Four protons in the 1g9/2 shell with a 1/r repulsion: bounds on the lowest I = 4 level

Four protons occupy one j = 9/2 orbit, a finite basis of 10 states. In MeV,
H = 2 n₀ + 1.77 n₂ + 1.63 n₄ + 1.56 n₆ + 1.57 n₈,
where n_J counts the pairs of angular momentum J = 0, 2, …, 8. The pair energies are the matrix elements of 1/r between oscillator orbitals, scaled and rounded. Bound E, the lowest of the three levels with total spin I = 4.

Bounds are rounded outwards (lower ones down, upper ones up), and the certificate's collected terms down. Gaps and percentages come from the printed numbers.

⟨H⟩ depends only on the mean n_J ≥ 0, so minimizing it under any conditions that every state obeys bounds E from below. There are 4·3/2 = 6 pairs, so E ≥ 6·1.56 = 9.36. Written as a sum over pairs, I² fixes X = 6 n₂ + 20 n₄ + 42 n₆ + 72 n₈ at I(I + 1) + 4·2·j(j + 1) = 20 + 198 = 218. These sum rules give 9.468, at n₄ = 17/11 and n₆ = 49/11.

The square of the rank-k multipole operator (k = 2, …, 9) can't be negative. Recoupled into pairs, it is G_k = 4 + 2 Σ R_k(J) n_J ≥ 0, with R_k(J) = −10{9/2 9/2 J; 9/2 9/2 k} (a 6j symbol). With v particles unpaired (the seniority), the quasi-spin Casimir gives n₀ = (4 − v)(8 − v)/20. The levels divide into 1 with v = 2 and 2 with v = 4, so n₀ ≤ 3/5.

Of these 9 inequalities the minimum violates one. Each step imposes the violated one that raises the bound most. Bounds come from the unrounded minima.
1. G₂ = 4 + (66 n₀ + 43 n₂ + n₄ − 32 n₆ − 12 n₈)/33 is −3/11 there. Imposing G₂ ≥ 0 gives E ≥ 9.482, at n₄ ≈ 1.73, n₆ = 227/55 and n₈ = 9/65.
Now all 9 hold. For a certificate, subtract the conditions with rounded multipliers, collect terms, and give all 6 pairs the lowest coefficient:
H ≥ H − 0.0535 G₂ + 0.000748 (X − 218)
≥ −0.3771 + 1.8930 n₀ + 1.7047 n₂ + 1.6433 n₄ + 1.6432 n₆ + 1.6433 n₈
≥ −0.3771 + 6·1.6432 ≥ 9.482.
Leaving out one group at a time, the linear program falls to 9.468 without the even-rank G_k, and can spare seniority or the odd-rank G_k.

Trial states in this sector bound E from above. The one of seniority 2, with n_J ≈ 0.60, 0.68, 1.04, 2.40, 1.28, gives E ≤ 9.852. One of greatest G₂, with n_J ≈ 0, 2.06, 1.00, 0.87, 2.07, gives E ≤ 9.884. The best I = 4 vector in 13 determinants (10 ms), with n_J ≈ 0.01, 0.52, 1.89, 2.70, 0.88, gives E ≤ 9.614. The best vector's excess of 0.132 MeV over 9.482 comes from the certificate's terms (multiplier times value in the unrounded state), led by 0.0535·1.81 for G₂ (73%) and 0.0615·0.518 for n₂ (24%).

For O of the form a†a†a† (T1) or a†a†a (T2), the three-body terms of O†O + OO† ≥ 0 cancel, which leaves 22 matrix conditions on the n_J, of size ≤ 5. Step 1 violates six, above all T2 at rank 7/2. That one implies 40 n₀ + 27 n₂ + 6 n₄ − 6 n₆ + 4 n₈ ≥ 0, where step 1 has −14, and this cut alone gives 9.538. With all 22, a minimum (uncertified) has n_J ≈ 0.00, 0.25, 1.93, 3.22, 0.59.
conditions | E ≥ | gap | time
sum rules | 9.468 | 33% | <1 ms
linear program | 9.482 | 30% | <1 ms
+ T1 | 9.532 | 19% | 10 ms
+ T2 | 9.554 | 14% | 30 ms
Gaps to the upper bound are shares of the 0.44 MeV spread of the pair energies. So 9.554 ≤ E ≤ 9.614 MeV, with the lower bound from the T2 row, whose own certificate isn't printed.

Nearby spins have these numbers of levels, two lower bounds and upper bound.
I | levels | linear program | + T1, T2 | E ≤
0 | 2 | 9.531 | 9.580 | 9.582
2 | 2 | 9.512 | 9.569 | 9.774
3 | 1 | 9.493 | 9.563 | 9.604
4 | 3 | 9.482 | 9.554 | 9.614
5 | 1 | 9.475 | 9.543 | 9.698
6 | 3 | 9.466 | 9.531 | 9.570
7 | 1 | 9.455 | 9.516 | 9.712
8 | 2 | 9.443 | 9.498 | 9.565
A further trial vector, of unrestricted spin, puts the ground state at or below 9.435. Run on all 11 possible spins, listed or not, the linear program leaves I = 9, 10 or 12 for it, the least bound among the rest being 9.443 at I = 8. Adding T1 and T2 proves that I = 12, the least bound among the rest being 9.458 at I = 10.